Euler–Rayleigh sums for a confined well on the half-line

(a) A particle on the half-line is kept in 0 < x < 1, with ψ(0) = 0 and ∂ψ/∂n = −2ψ at x = 1. It has H = p² − λv, with ħ = 1 and v = 1 + 3x. Enclose the coupling λ₁ above which it has a negative level. Also bound the next such coupling λ₂ with the same symmetry.
(b) As in (a), with v = 1 + 3x².

Bounds are rounded outwards (lower ones down, upper ones up). Gaps and percentages come from the rounded numbers as printed.

(a) Writing ψ = xf(x) makes f a radial function in 3 dimensions, with ∇²f = f″ + 2f′/x and weight x². The wall sets f′(1) = −3f(1). The regular solution of −∇²f = λvf is Σ(−λ)ᵏfₖ, with f₀ = 1, and each xⁿ in vfₖ puts xⁿ⁺²/((n + 2)(n + 3)) into fₖ₊₁. With cₖ = fₖ(1) + fₖ′(1)/3, Σ(−λ)ᵏcₖ is entire of order ½ and equals Π(1 − λ/λⱼ). Newton's identities give sₖ = Σλⱼ⁻ᵏ, and sₖ^(−1/k) < λ₁ < sₖ₋₁/sₖ.

Order 1:
  f₁ = x²/6 + x³/4
  c₁ = 5/18 + 1/2 = 7/9
  s₁ = c₁ = 7/9
so λ₁ ≥ 1.285.

Order 2:
  f₂ = x⁴/120 + x⁵/40 + x⁶/56
  c₂ = 7/360 + 1/15 + 3/56 = 44/315
  s₂ = c₁s₁ − 2c₂ = 49/81 − 88/315 = 923/2835
so λ₁ ≥ 1.752 and λ₁ ≤ 2.389.

Order 3:
  f₃ = x⁶/5040 + x⁷/1120 + 13x⁸/10080 + x⁹/1680
  c₃ = 1/1680 + 1/336 + 143/30240 + 1/420 = 323/30240
  s₃ = c₁s₂ − c₂s₁ + 3c₃ = 923/3645 − 44/405 + 323/10080 = 144211/816480
so λ₁ ≥ 1.7823 and λ₁ ≤ 1.8433.

Order 4:
  f₄ = x⁸/362880 + x⁹/60480 + x¹⁰/27720 + x¹¹/29568 + x¹²/87360
  c₄ = 11/1088640 + 1/15120 + 13/83160 + 1/6336 + 1/17472 = 181/404352
  s₄ = c₁s₃ − c₂s₂ + c₃s₁ − 4c₄ = 144211/1049760 − 40612/893025 + 323/38880 − 181/101088 = 329050517/3343485600
so λ₁ ≥ 1.78539 and λ₁ ≤ 1.7947.

So 1.78539 ≤ λ₁ ≤ 1.79470, a gap of 0.52% of λ₁ itself. Numerically (uncertified) λ₁ ≈ 1.785849. On the same scale the lower bounds 1.28500, 1.75200, 1.78230 and 1.78539 miss it by 28%, 1.9%, 0.20% and 0.026%, and the upper bounds 2.38900, 1.84330 and 1.79470 by 34%, 3.2% and 0.50%.

Removing the first term from s₂, which works best, gives λ₂ ≥ (923/2835 − 1/1.7947²)^(−1/2) ≥ 8.1, against about 10.1 (uncertified).

(b) Order 1:
  f₁ = x²/6 + 3x⁴/20
  c₁ = 5/18 + 7/20 = 113/180
  s₁ = c₁ = 113/180
so λ₁ ≥ 1.592.

Order 2:
  f₂ = x⁴/120 + 13x⁶/840 + x⁸/160
  c₂ = 7/360 + 13/280 + 11/480 = 179/2016
  s₂ = c₁s₁ − 2c₂ = 12769/32400 − 179/1008 = 12277/56700
so λ₁ ≥ 2.149 and λ₁ ≤ 2.9.

Order 3:
  f₃ = x⁶/5040 + 17x⁸/30240 + 59x¹⁰/123200 + x¹²/8320
  c₃ = 1/1680 + 187/90720 + 767/369600 + 1/1664 = 1383619/259459200
  s₃ = c₁s₂ − c₂s₁ + 3c₃ = 1387301/10206000 − 20227/362880 + 1383619/86486400 = 35095537/364864500
so λ₁ ≥ 2.1825 and λ₁ ≤ 2.2511.

So 2.1825 ≤ λ₁ ≤ 2.2511, a gap of 3.1% of λ₁ itself. Numerically (uncertified) λ₁ ≈ 2.18630. On the same scale the lower bounds 1.5920, 2.1490 and 2.1825 miss it by 27%, 1.7% and 0.17%, and the upper bounds 2.9000 and 2.2511 by 33% and 3.0%.

Removing the first term from s₂, which works best, gives λ₂ ≥ (12277/56700 − 1/2.2511²)^(−1/2) ≥ 7.2, against about 12.9 (uncertified).